Closed-form bounds for a C₂₂H₁₆ hydrocarbon with four hexagons in the Hubbard model

The molecule is C₂₂H₁₆, with the SMILES C=Cc1c2ccccc2cc2c(-c3ccccc3)cccc12. Its 22 carbons, numbered in that order, have one π orbital each, and the 25 bonds are 1–2–…–18, 19–20–21–22, 3–22, 4–9, 11–22, 12–19 and 13–18. The Hamiltonian is H = −t Σ hᵢⱼ + U Σ nᵢ↑nᵢ↓, where hᵢⱼ = Σσ (c†ᵢσ cⱼσ + h.c.) hops along a bond. Here t = 1 and U = 2.4, so energies are in units of t.

We bracket E₀, the lowest energy of this finite lattice model with 22 π electrons, from the bond graph and its spectrum. Working figures are rounded, while bounds come from interval arithmetic.

Bounds are rounded outwards (lower ones down, upper ones up), and working figures to the nearest. Gaps and percentages come from the printed bounds, and a percentage after “at least” is rounded down.

The graph is bipartite, with the 11 atoms 1, 3, 5, 7, 9, 11, 13, 15, 17, 19 and 21 on one sublattice and 11 on the other, so by Lieb's theorem the ground state has spin 0. Its adjacency matrix A has no zero eigenvalues, and the eigenvalues are ±x, where y = x² solves y¹¹ − 25y¹⁰ + 265y⁹ − … − 64 = 0. So x = 2.5117, 2.2005, 1.9305, 1.6774, 1.4142, 1.2674, 1 (three times), 0.7737 and 0.3223. Dropping the repulsion gives E₀ ≥ −2Σx ≥ −30.196.

At half filling the repulsion equals 1.2Σ(nᵢ − 1)². Give each atom all of its repulsion and half of each hop. Its d neighbours act as one orbital with hopping √d/2, so that star's lowest energy is 0.6 − √(0.36 + d). With one of degree 1, 14 of degree 2 and seven of degree 3, E₀ ≥ −0.5662 − 14×0.9363 − 7×1.2331 = −22.3061.

Langer and Mattis's bound splits H − 13.2 by spin, into two copies of Tσ + 0.6Σsᵢ(nᵢσ − ½), where Tσ is one spin's hopping and sᵢ = 2nᵢ,−σ − 1 = ±1 is conserved. With s the diagonal matrix of those signs, each is at least −½tr√(A² + 0.36 − 0.6(As + sA)). Changing sign on one sublattice reverses only the last term, so by concavity it can be dropped:
E₀ ≥ 13.2 − tr√(A² + 0.36) ≈ 13.2 − 2(2.5824 + 2.2808 + 2.0216 + 1.7815 + 1.5362 + 1.4022 + 3×1.1662 + 0.9791 + 0.6811) = −20.3270, and the certified bound is E₀ ≥ −20.327.

For upper bounds, let the two spins fill the negative levels of −A with opposite staggered potentials ±Δ. At Δ = 0.4, with ω = √(x² + Δ²), each eigenvalue ±x contributes −x²/ω to the hopping energy and Δ/ω to the total staggered moment.

x | eigenvalues | ω | x²/ω | Δ/ω
2.5117 | 2 | 2.5434 | 2.4804 | 0.1573
2.2005 | 2 | 2.2366 | 2.1650 | 0.1788
1.9305 | 2 | 1.9715 | 1.8904 | 0.2029
1.6774 | 2 | 1.7244 | 1.6317 | 0.2320
1.4142 | 2 | 1.4697 | 1.3608 | 0.2722
1.2674 | 2 | 1.3290 | 1.2087 | 0.3010
1.0000 | 6 | 1.0770 | 0.9285 | 0.3714
0.7737 | 2 | 0.8710 | 0.6873 | 0.4592
0.3223 | 2 | 0.5137 | 0.2022 | 0.7787

The hopping energy is −28.8240, and the moment per atom is m = 0.33603. Each atom's double occupancy is (1 − mᵢ²)/4, and uneven moments only lower the total, so this spin-density wave's repulsion is at most 13.2(1 − m²) ≈ 11.7095, and E₀ ≤ −17.114. A self-consistent unrestricted determinant reaches −17.166, with |n↑ − n↓| = 0.63 (1), 0.48 (10), 0.44 (2), 0.38 (8, 21), 0.37 (3), 0.36 (5, 19), 0.34 (6, 20), 0.33 (7), 0.32 (12), 0.29 (14, 18), 0.28 (16, 22), 0.27 (4, 11), 0.26 (9, 15, 17) and 0.23 (13) on the atoms in brackets.

The free determinant Φ can also be mixed with Σ(nᵢ↑ − ½)(nᵢ↓ − ½)Φ. Φ's bond orders pᵢⱼ = (sign A)ᵢⱼ are 0.881 (1–2), 0.451 (2–3), 0.542 (3–4), 0.543 (3–22), 0.556 (4–5), 0.496 (4–9), 0.727 (5–6), 0.593 (6–7), 0.733 (7–8), 0.540 (8–9), 0.592 (9–10), 0.613 (10–11), 0.494 (11–12), 0.497 (11–22), 0.390 (12–13), 0.675 (12–19), 0.612 (13–14), 0.679 (14–15), 0.658 (15–16), 0.609 (19–20), 0.716 (20–21) and 0.555 (21–22) up to symmetry. Before rounding, they have Σp⁴ = 4.0430 over all pairs and Σp³ = 5.9956 over bonds. By Wick's theorem the new state has norm² v = (22 + 2×4.0430)/16 = 1.8804, and lies (30.1954 + 2×5.9956)/(4v) = 5.6087 above Φ. This two-state mixture has about −16.9954 + 2.80435 − √(2.80435² + 5.76v), and gives E₀ ≤ −18.514.

With the two-state mixture, −20.327 ≤ E₀ ≤ −18.514, a gap of 9.8% of that state's binding energy from separate atoms. A matrix-product state of bond dimension 200 reaches −19.124, so at least 33% of that gap is on the upper side. The ground state is also a trial state at any other U′, with energy E₀ + (U′ − 2.4)D, where D = Σ⟨nᵢ↑nᵢ↓⟩. Langer and Mattis's bound is −25.346 at U′ = 1 and −15.312 at U′ = 4.5, so (−15.312 + 19.124)/2.1 ≤ D ≤ (−19.124 + 25.346)/1.4. The mean double occupancy D/22 therefore lies between 0.082 and 0.203.